Second-order bounds on the double occupancy of O1 in OCHCHCHCHCHCHO

C₆H₆O₂ is the planar all-trans zigzag O–CH–CH–CH–CH–CH–CH–O, numbered 1 to 8 in that order. Its chain bonds lie in the yz plane at ±30° to +y, with the even atoms towards +z, and all its angles are 120°. Its bonds, and their symmetric copies, are O1–C2 = 1.22, C2–C3 = 1.47, C3–C4 = 1.36, C4–C5 = 1.45 and C–H = 1.09 Å. Ĥ is the Coulomb Hamiltonian of 8 π electrons (50 more are frozen) in 8 orbitals: π₁² π₂² π₃² π₄² of Hartree–Fock (RHF) in cc-pVDZ, and the 4 virtual π combinations closest to the STO-3G space. Its rounded integrals define a finite-basis problem, not the continuum one. Energies are in Eh, with totals counted from E(RHF) = −380.404 Eh. The Fock levels are π₁ −0.551 (20% each on O1 and O8), π₂ −0.541 (26% each on O1 and O8), π₃ −0.465 (26% each on C4 and C5), π₄ −0.352 (28% each on C3 and C6), π₅ 0.099 (17% each on C3 and C6), π₆ 0.213 (22% each on C2 and C7), π₇ 0.317 (22% each on C2 and C7) and π₈ 0.381 (21% each on C4 and C5). Percentages are uncertified weights of orbitals on atoms and, below, of vectors in excitations i → a of the RHF determinant (only the largest are listed).

ψ is the lowest of 900 ¹Ag states (in C₂h), and A is the double occupancy of O1, n↑n↓ in its atomic π orbital, averaged over its C₂h images. Operators are projected on these states. Atomic orbitals are the valence STO-3G functions, projected on the active orbitals and Löwdin-orthogonalized. Enclose ⟨A⟩ in ψ with a width quadratic in the error of the trial states φ: the normalized Møller–Plesset wavefunctions through a given order. A sharp floor under the second level may be used. Bounds are rounded outwards. Widths are taken from the printed bounds; other table entries, intermediate steps and diagnostics use unrounded values.

As exceptions, shares of the width and ratios quoted in the text come from the printed numbers. The bound s on the sine of φ's angle to ψ is rounded up.

On the ¹Ag states, verified factorizations give A₋ = 0 ≤ A ≤ A₊ = 1. The second ¹Ag level (23% π₄² → π₅²), rounded down, is β = 0.179. A verified Cholesky factorization of Ĥ − β plus a rank-one term proves that only ψ lies below it (this step needs the whole matrix, and is not timed below). Let E and a be the means in φ, r = (Ĥ − E)φ, σ = ‖r‖ and f = (A − a)φ. By Temple and Eckart, the sine of φ's angle to ψ is at most s = σ/√(σ² + (β − E)²).

For x ⊥ φ, subtracting [Ĥ, |x⟩⟨φ| − |φ⟩⟨x|] from A leaves ⟨A⟩ unchanged since ψ is an eigenstate (the hypervirial theorem). In φ, the mean becomes a′ = a − 2⟨r, x⟩ and the spread ρ = ‖f − Kx‖, where K is Ĥ − E projected off φ. Splitting ψ along and across φ then puts ⟨A⟩ between a′ ∓ 2sρ + s²(A∓ − a′ ∓ 2σ‖x‖), and solving Kx ≈ f removes the term linear in s.

Order 6 has E = −0.1093 and σ = 0.009112, so s = 0.009112/√(0.009112² + 0.2883²) ≈ 0.0316. It has a = 0.30457, ‖f‖ = 0.3237 and ⟨r, f⟩ = 0.000549. On f, K has mean 0.53578 and root mean square 0.55097, so the best multiple is x = (0.53578/0.55097²) f = 1.76 f, with ρ = 0.3237×√(1 − (0.53578/0.55097)²) ≈ 0.0755. With x minimizing ρ among m vectors f, Kf, …:
m | ms | ρ | ‖x‖ | a′ | 2sρ | lower | upper
0 | – | 0.324 | 0 | 0.30457 | 0.0205 | 0.283 | 0.326
1 | 5 | 0.0755 | 0.571 | 0.30263 | 0.00477 | 0.297 | 0.309
2 | 22 | 0.0255 | 0.628 | 0.30257 | 0.00161 | 0.3006 | 0.3049
4 | 40 | 0.00678 | 0.641 | 0.30248 | 0.000429 | 0.3017 | 0.3037
8 | 62 | 0.000759 | 0.643 | 0.30243 | 4.80×10⁻⁵ | 0.3020 | 0.3032
16 | 92 | 1.47×10⁻⁵ | 0.643 | 0.30243 | 9.27×10⁻⁷ | 0.3021 | 0.3032

At m = 8 the bounds are 0.30243 − 4.80×10⁻⁵ − 0.000998×(0.302 + 0.012) and 0.30243 + 4.80×10⁻⁵ + 0.000998×(0.698 + 0.012). The two terms in ρ are then 8.0% of the width, against 95% at m = 0. The last x is 20% π₂ → π₆, 13% π₁ → π₅ and 10% π₃ → π₅, and its largest contributions to a′ − a are 0.00024 (π₄ → π₆), −0.00010 (RHF) and 9.9×10⁻⁵ (π₃ → π₇).

Diagonalization gives 0.302411, from which these errors are counted. Each row uses the first m within 15% of its best width (before clipping to A's range), and the last column divides its width by 0.130, the distance from RHF's 0.432 to the uncertified true 0.302 (A₋ or A₊ marks a bound no better than that):
φ | dimension | σ | s | error of a | of the last a′ | width at m = 0 | m used | lower | upper | relative width
RHF | 1 | 0.292 | 0.853 | 0.13 | −0.037 | 1.0 | 2 | A₋ | A₊ | 7.7
order 1 | 81 | 0.135 | 0.459 | 0.081 | −0.0044 | 0.83 | 4 | 0.18 | 0.51 | 2.5
order 2 | 611 | 0.0763 | 0.263 | 0.044 | −0.00017 | 0.43 | 8 | 0.273 | 0.358 | 0.65
order 3 | 891 | 0.0456 | 0.158 | 0.022 | 0.00022 | 0.24 | 8 | 0.293 | 0.322 | 0.22
order 4 | 900 | 0.0273 | 0.0944 | 0.011 | 0.00013 | 0.15 | 8 | 0.2993 | 0.3093 | 0.077
order 6 | 900 | 0.00911 | 0.0316 | 0.0022 | 1.8×10⁻⁵ | 0.043 | 8 | 0.3020 | 0.3032 | 0.0092
order 8 | 900 | 0.00279 | 0.00970 | 0.00031 | 2.2×10⁻⁶ | 0.014 | 16 | 0.302383 | 0.302479 | 0.00074

From order 1 to order 8, s falls 47-fold, the plain width 59-fold and the corrected one 3400-fold. The RHF value, 0.4319499, is first excluded by order 2, and order 8 proves that correlation in this space lowers ⟨A⟩ by 0.129470 to 0.129567.

Changing O1–C2 from 1.22 Å, with new orbitals, order 8 gives:
O1–C2 | RHF | range | s | m | ρ | a′ | lower | upper
1.10 Å | 0.41 | [0, 1] | 0.0065 | 16 | 6.9×10⁻⁶ | 0.312366 | 0.312352 | 0.312395
1.30 Å | 0.45 | [0, 1] | 0.014 | 16 | 1.8×10⁻⁵ | 0.29628 | 0.29622 | 0.29641
1.50 Å | 0.52 | [0, 1] | 0.033 | 16 | 6.2×10⁻⁵ | 0.3021 | 0.3017 | 0.3029

So ⟨A⟩ is lower at 1.30 Å than at any other value shown.